Three spinless fermions in a box with a barrier, in one dimension

Three spinless fermions (ħ = m = 1) move in the continuum between hard walls at x = ±2, in the potential v(x) = χ[0.75, 1.25], where χ is 1 on its interval and 0 elsewhere. They have the Rydberg-dressed repulsion w(r) = 2/[1 + r⁶]. E is the lowest level, and E′ the second level.

Bounds, including those on one-particle levels, are rounded outwards (lower ones down, upper ones up). Tabulated gaps come from the printed numbers.

The lowest one-particle levels are:
orbital | free wavenumber | energy to first order in v | certified at least
1 | (1/4)π | 0.308 + 0.125 | 0.400
2 | (1/2)π | 1.234 + 0.238 | 1.467
3 | (3/4)π | 2.776 + 0.125 | 2.918
4 | π | 4.935 + 0.045 | 4.978
5 | (5/4)π | 7.711 + 0.125 | 7.835
Dropping w gives E ≥ 0.400 + 1.467 + 2.918 = 4.785.

A preliminary trial state gives E ≤ 6.49. Bazley's inequality w ≥ P[P(w + c)⁻¹P]⁻¹P − c holds for any projection P and shift c > 0. If P keeps the orbital products with energy under the cutoff 6.49 + 3c, all others stay at or above 6.49, and a finite matrix gives the bound. Projected singly, the pairs in the orbitals (1,2,3), even or odd under exchange, would trade means for harmonic means:
pair | number | ⟨w⟩ | 1/⟨1/(w + 0.1)⟩ − 0.1
(1,2) odd | 1 | 1.026 − 0.491 ≈ 0.535 | 0.148
(1,3) odd | 1 | 0.949 − 0.230 ≈ 0.719 | 0.233
(2,3) odd | 1 | 0.961 − 0.360 ≈ 0.601 | 0.092
First order is about 4.785 + 0.535 + 0.719 + 0.601 ≈ 6.640. The cutoff 6.79 keeps one state and gives 5.389. The best trial state's main configurations in the first eight orbitals have these uncertified weights.
orbitals | energy | in that matrix's lowest state | in the best trial state
(1,2,3) | 0.400 + 1.467 + 2.918 = 4.785 | 1.0000 | 0.9660
(1,3,4) | 0.400 + 2.918 + 4.978 = 8.296 | left out | 0.0265
(1,2,5) | 0.400 + 1.467 + 7.835 = 9.702 | left out | 0.0034
(1,2,4) | 0.400 + 1.467 + 4.978 = 6.845 | left out | 0.0015
(2,3,5) | 1.467 + 2.918 + 7.835 = 12.220 | left out | 0.0009
(3,4,5) | 2.918 + 4.978 + 7.835 = 15.731 | left out | 0.0005
(2,3,4) | 1.467 + 2.918 + 4.978 = 9.363 | left out | 0.0005
all others | – | under 0.0005 | 0.0007

Rayleigh–Ritz gives upper bounds, and gaps are relative to w's effect, 1.70.
c | cutoff | states | lower | upper | gap | time
0.1 | 6.79 | 1 | 5.38 | 6.64 | 74% | 40 ms
1 | 9.49 | 4 | 6.26 | 6.53 | 16% | 50 ms
3 | 15.49 | 11 | 6.471 | 6.497 | 1.5% | 50 ms
7 | 27.49 | 36 | 6.4837 | 6.4869 | 0.19% | 60 ms
15 | 51.49 | 117 | 6.48597 | 6.48617 | 0.012% | 80 ms
30 | 96.49 | 345 | 6.486082 | 6.486122 | 0.0024% | 0.15 s
So 6.486082 ≤ E ≤ 6.486122. Even without w, the enclosures of the orbital energies would leave a gap of 2.9×10⁻⁵. The trial state has ⟨Σw⟩ ≈ 1.56 and largest natural occupations 1.000, 0.999, 0.999, 0.001.

The same method encloses the other states.
state | bound without w | main orbitals and weight | lower | upper | minus E
second level | 6.845 | (1,2,4), 95% | 8.939263 | 8.939311 | [2.453141, 2.453229]
third level | 8.296 | (1,3,4), 92% | 10.469065 | 10.469103 | [3.982943, 3.983021]

Other repulsions give:
w | E | E′ − E
0.2/[1 + r⁶] | [4.96975, 4.96979] | [2.10059, 2.10066]
0.5/[1 + r⁶] | [5.23899, 5.23903] | [2.16075, 2.16083]
1/[1 + r⁶] | [5.67212, 5.67216] | [2.26000, 2.26008]
3/[1 + r⁶] | [7.23981, 7.23987] | [2.63872, 2.63885]